Temple's inequality for the quantum dimer model on a graph of twelve sites and 16 bonds

The bonds ⟨ij⟩ are 1–2, 1–3, 2–4, 3–4, 3–5, 4–6, 5–6, 5–7, 6–8, 7–8, 7–9, 8–10, 9–10, 9–11, 10–12, 11–12. The states are the coverings of all sites by disjoint bonds. Each way of re-pairing two dimers has amplitude −t, and adds v to the energy of the covering that allows it. Enclose the lowest eigenvalue E₀ for
  (a) t = 1; v = −1
  (b) t = 3; v = −2

Bounds on energies and overlaps are rounded outwards (lower ones down, upper ones up). Percentages come from the rounded numbers as printed.

(a) No off-diagonal element is positive, so by Perron–Frobenius some ground state is nonnegative and has every symmetry. Up to the site permutations (1 11)(2 12)(3 9)(4 10)(5 7)(6 8) and (1 12)(2 11)(3 10)(4 9)(5 8)(6 7), the amplitudes (with their weights) are ψ₁ on [1–2 3–4 5–6 7–8 9–10 11–12] (1), ψ₂ on [1–2 3–4 5–6 7–8 9–11 10–12] (2), ψ₃ on [1–2 3–4 5–6 7–9 8–10 11–12] (2), ψ₄ on [1–2 3–4 5–7 6–8 9–10 11–12] (1), ψ₅ on [1–2 3–4 5–7 6–8 9–11 10–12] (2), ψ₆ on [1–2 3–5 4–6 7–8 9–11 10–12] (2), ψ₇ on [1–2 3–5 4–6 7–9 8–10 11–12] (1), ψ₈ on [1–3 2–4 5–6 7–8 9–11 10–12] (1), ψ₉ on [1–3 2–4 5–7 6–8 9–11 10–12] (1). The weight w counts the configurations that share an amplitude. H is symmetric for the squared norm Σ wψ², and ⟨H⟩ = Σ wψ(Hψ)/Σ wψ². On the amplitudes, H acts as
  (Hψ)₁ = −5ψ₁ − 2ψ₂ − 2ψ₃ − ψ₄
  (Hψ)₂ = −ψ₁ − 4ψ₂ − ψ₅ − ψ₆ − ψ₈
  (Hψ)₃ = −ψ₁ − 3ψ₃ − ψ₆ − ψ₇
  (Hψ)₄ = −ψ₁ − 3ψ₄ − 2ψ₅
  (Hψ)₅ = −ψ₂ − ψ₄ − 3ψ₅ − ψ₉
  (Hψ)₆ = −ψ₂ − ψ₃ − 2ψ₆
  (Hψ)₇ = −2ψ₃ − 2ψ₇
  (Hψ)₈ = −2ψ₂ − 3ψ₈ − ψ₉
  (Hψ)₉ = −2ψ₅ − ψ₈ − 3ψ₉

Delete row and column 1. What is left maps (5, 1, 3, 4, 2, 1, 5, 4) to (−31, −6, −17, −24, −10, −4, −29, −25), so none of its levels is below the smallest entry-by-entry ratio of the second vector to the first (Barta). By interlacing, the second level of these equations is at least β = −25/4. Then ⟨(H − E₀)(H − β)⟩ ≥ 0 gives E₀ ≥ ⟨H⟩ − σ²/(β − ⟨H⟩), for a state of variance σ² with ⟨H⟩ < β (Temple), while E₀ ≤ ⟨H⟩.

ψ = (3, 2, 1, 1, 1, 1, 0, 1, 1) has Hψ = (−22, −14, −7, −8, −7, −5, −2, −8, −6), and
  ⟨ψ|ψ⟩ = 9 + 8 + 2 + 1 + 2 + 2 + 1 + 1 = 26
  ⟨ψ|Hψ⟩ = −66 − 56 − 14 − 8 − 14 − 10 − 8 − 6 = −182
  ⟨Hψ|Hψ⟩ = 484 + 392 + 98 + 64 + 98 + 50 + 4 + 64 + 36 = 1290
So ⟨H⟩ = −182/26 = −7 and σ² = 1290/26 − (182/26)² ≈ 0.6154. In terms of the three sums, Temple's bound is (β⟨ψ|Hψ⟩ − ⟨Hψ|Hψ⟩)/(β⟨ψ|ψ⟩ − ⟨ψ|Hψ⟩), so E₀ ≥ [−(25/4)·(−182) − 1290]/[−(25/4)·26 + 182] = −305/39 ≥ −7.8206.

ψ = (16, 9, 5, 6, 4, 3, 2, 5, 3) has Hψ = (−114, −64, −36, −42, −30, −20, −14, −36, −22), and
  ⟨ψ|ψ⟩ = 256 + 162 + 50 + 36 + 32 + 18 + 4 + 25 + 9 = 592
  ⟨ψ|Hψ⟩ = −1824 − 1152 − 360 − 252 − 240 − 120 − 28 − 180 − 66 = −4222
  ⟨Hψ|Hψ⟩ = 12996 + 8192 + 2592 + 1764 + 1800 + 800 + 196 + 1296 + 484 = 30120
So ⟨H⟩ = −4222/592 = −2111/296 ≤ −7.1317 and σ² = 30120/592 − (4222/592)² ≈ 0.0164. Then E₀ ≥ [−(25/4)·(−4222) − 30120]/[−(25/4)·592 + 4222] = −7465/1044 ≥ −7.1504. This state's squared overlap with the ground state is at least (β − ⟨H⟩)/(β − E₀) (Eckart), and so by the lower bound at least 0.979.

Hence −7.1504 ≤ E₀ ≤ −7.1317, a gap of 0.88% of the trial energy's depth below the best unsymmetrized configuration (at −5). Numerically (uncertified) E₀ ≈ −7.1358, so the lower bound has 78% of the slack.

(b) Now
  (Hψ)₁ = −10ψ₁ − 6ψ₂ − 6ψ₃ − 3ψ₄
  (Hψ)₂ = −3ψ₁ − 8ψ₂ − 3ψ₅ − 3ψ₆ − 3ψ₈
  (Hψ)₃ = −3ψ₁ − 6ψ₃ − 3ψ₆ − 3ψ₇
  (Hψ)₄ = −3ψ₁ − 6ψ₄ − 6ψ₅
  (Hψ)₅ = −3ψ₂ − 3ψ₄ − 6ψ₅ − 3ψ₉
  (Hψ)₆ = −3ψ₂ − 3ψ₃ − 4ψ₆
  (Hψ)₇ = −6ψ₃ − 4ψ₇
  (Hψ)₈ = −6ψ₂ − 6ψ₈ − 3ψ₉
  (Hψ)₉ = −6ψ₅ − 3ψ₈ − 6ψ₉

Delete row and column 1. What is left maps (5, 1, 4, 5, 2, 1, 5, 5) to (−76, −15, −54, −72, −26, −10, −75, −75), so β = −76/5.

ψ = (3, 2, 1, 1, 1, 1, 0, 1, 1) has Hψ = (−51, −34, −18, −21, −18, −13, −6, −21, −15), and
  ⟨ψ|ψ⟩ = 9 + 8 + 2 + 1 + 2 + 2 + 1 + 1 = 26
  ⟨ψ|Hψ⟩ = −153 − 136 − 36 − 21 − 36 − 26 − 21 − 15 = −444
  ⟨Hψ|Hψ⟩ = 2601 + 2312 + 648 + 441 + 648 + 338 + 36 + 441 + 225 = 7690
So ⟨H⟩ = −444/26 = −222/13 ≤ −17.0769 and σ² = 7690/26 − (444/26)² ≈ 4.1479. Then E₀ ≥ [−(76/5)·(−444) − 7690]/[−(76/5)·26 + 444] = −2353/122 ≥ −19.2869.

ψ = (14, 9, 5, 6, 5, 3, 2, 6, 4) has Hψ = (−242, −156, −87, −108, −87, −54, −38, −102, −72), and
  ⟨ψ|ψ⟩ = 196 + 162 + 50 + 36 + 50 + 18 + 4 + 36 + 16 = 568
  ⟨ψ|Hψ⟩ = −3388 − 2808 − 870 − 648 − 870 − 324 − 76 − 612 − 288 = −9884
  ⟨Hψ|Hψ⟩ = 58564 + 48672 + 15138 + 11664 + 15138 + 5832 + 1444 + 10404 + 5184 = 172040
So ⟨H⟩ = −9884/568 = −2471/142 ≤ −17.4014 and σ² = 172040/568 − (9884/568)² ≈ 0.0783. Then E₀ ≥ [−(76/5)·(−9884) − 172040]/[−(76/5)·568 + 9884] ≥ −17.4370. This state's squared overlap with the ground state is at least 0.984.

Hence −17.4370 ≤ E₀ ≤ −17.4014, a gap of 0.48% of the trial energy's depth below the best unsymmetrized configuration (at −10). Numerically E₀ ≈ −17.4082, so the lower bound has 81% of the slack.